Rotational levels of ⁶⁴Zn³²S up to J = 80

For the ¹Σ⁺ state of ⁶⁴Zn³²S, let ρ = r/(2.075 Å) > 0 be the scaled bond length and z = 1 − 1/ρ. At rotational quantum number J, in cm⁻¹,

H_J = 0.1837(−d²/dρ² + J(J + 1)/ρ²) + V, V = 272500z² − 338000z³ − 418000z⁴ − 664000z⁵ + 14000000z⁶.

The constant B = 0.1837 belongs to the reduced mass 21.313 u. V was fitted to CCSD(T)/def2-TZVPP energies from 1.87 to 2.41 Å (rms error 2 cm⁻¹ about its unrounded minimum) and made to keep a single well outside that range; the rounded numbers define H_J.

Bound the lowest eigenvalue E(J) for J ≤ 80, and the rotational constant B₀ = 0.1837⟨1/ρ²⟩ of the J = 0 state. All claims are about this model, not about experiment.

Bounds, including the coefficients of linear ones, the range of B₀'s percentage change and any figure marked "at least", are rounded outwards (lower ones down, upper ones up). Gaps and percentages come from the printed numbers.

By Sturm's theorem V ≥ 204100(z − 0.0003)² − 0.08 for all z < 1. The right side is Kratzer's potential, 204100/ρ² − 408077.5/ρ + 203977.5. Its 1/ρ² term joins the centrifugal one, leaving a Coulomb problem at any J. With g = 204100/0.1837 = 1111050.63 and n = ½ + √(g + (J + ½)²),

E(J) ≥ 204100·0.9997²·(1 − g/n²) − 0.08.

At J = 0, n = 1054.563981 and E ≥ 193.3; at J = 80, n = 1057.633329 and E ≥ 1374.4. The curve 204000(z − 0.0004)² − 1, also under V and with its own g = 1110506.26, gives a lower bound β on the next level when n is raised by 1.

Trial functions ρ^p exp(−bρ) have rational moments. For J = 0 take p = 1214.9 and b = 1213, so that (2429.8 − k)⟨zᵏ⁺¹⟩ = (3.8 − 2k)⟨zᵏ⟩ + k⟨zᵏ⁻¹⟩ and ⟨z⟩ = 0.00156, ⟨z²⟩ = 0.000412885, ⟨z³⟩ = 1.25×10⁻⁶, ⟨z⁴⟩ = 5.09×10⁻⁷, ⟨z⁵⟩ = 1.19×10⁻⁹ and ⟨z⁶⟩ = 1.05×10⁻⁹. The kinetic energy is 0.1837·1213²/2428.8 = 111.286 and ⟨V⟩ = 112.511 − 0.424 − 0.213 − 0.001 + 0.015. The sum ε, rounded up below, is an upper bound, and with the variance σ² Temple's lower bound is ε − σ²/(β − ε).

J | Kratzer's bound | p | b | ε | σ² | β | Temple's bound
0 | 193.3 | 1214.9 | 1213 | 223.18 | 48.7 | 578 | 223.03
20 | 270.3 | 1214.3 | 1212 | 300.10 | 48.7 | 654.8 | 299.95
40 | 493.5 | 1213.3 | 1210 | 523.28 | 48.8 | 877.4 | 523.13
60 | 862.1 | 1210.9 | 1206 | 891.99 | 49.3 | 1244.8 | 891.84
80 | 1374.4 | 1207.25 | 1200 | 1405.03 | 49.9 | 1755.5 | 1404.88

At J = 80 the gap between the bounds, relative to the rotational energy 1182, is 2.6% with Kratzer's curve (200 ms) and 0.013% with Temple's (70 ms, given β). Mixing in the powers ρ^(p−2) to ρ^(p+2) gives [1404.985248, 1404.985308], or 5.1×10⁻⁶% (4 ms, given β, p and b), and with ρ^(p−4) to ρ^(p+4) the gap is 8.5×10⁻⁸% (8 ms). Those nine functions give 223.137259 ≤ E(0) ≤ 223.137260, 300.055351 ≤ E(20) ≤ 300.055352, 523.235259 ≤ E(40) ≤ 523.235260, 891.948128 ≤ E(60) ≤ 891.948129 and 1404.985299 ≤ E(80) ≤ 1404.985300.

H_J is linear in λ = J(J + 1), so E is a minimum of linear functions and concave in λ. It lies above the chord from λ = 0 to 6480, and below the line given by the J = 0 trial function, whose ⟨1/ρ²⟩ is 2426²/(2429.8·2428.8). For all 81 values of J at once,

223.137 + 0.182383λ ≤ E(J) ≤ 223.18 + 0.183202λ.

At J = 40 (λ = 1640) this reads 522.24512 ≤ E ≤ 523.63128. The chord loses 0.99 there, against 30 for Kratzer's curve.

B₀ is the slope at λ = 0, so it lies between the slopes of the chords on either side. The operator is just as well defined for the unphysical λ = ±¼. Thirteen functions give E ≥ 223.0914618072 at λ = −¼, E ≤ 223.1372594487 at 0 and E ≥ 223.1830570744 at ¼, so 0.183190502 ≤ B₀ ≤ 0.183190566. Zero-point motion thus changes the rotational constant of ⁶⁴Zn³²S by −0.2774% to −0.2773%. Dunham's first-order estimate, with ω = 2√(0.1837·272500) and a₁ = −338000/272500 − 2, is B + 3B²(1 + a₁)/ω = 0.18319314, too high by at least 2.5×10⁻⁶.

Concavity also makes the rigid rotor E(0) + B₀λ an upper bound. Its certified excess, beside the usual centrifugal estimate (0.1837²/272500)λ², is:

J | excess | estimate
20 | [0.021917, 0.021947] | 0.0218449
40 | [0.33442, 0.33453] | 0.33307
60 | [1.66636, 1.66661] | 1.65888
80 | [5.22641, 5.22683] | 5.2000

At J = 80 the estimate is too low by at least 0.026.

Gaps and ratios use the printed bounds unless stated. Intermediate decimals and uncertified values are each rounded from full precision.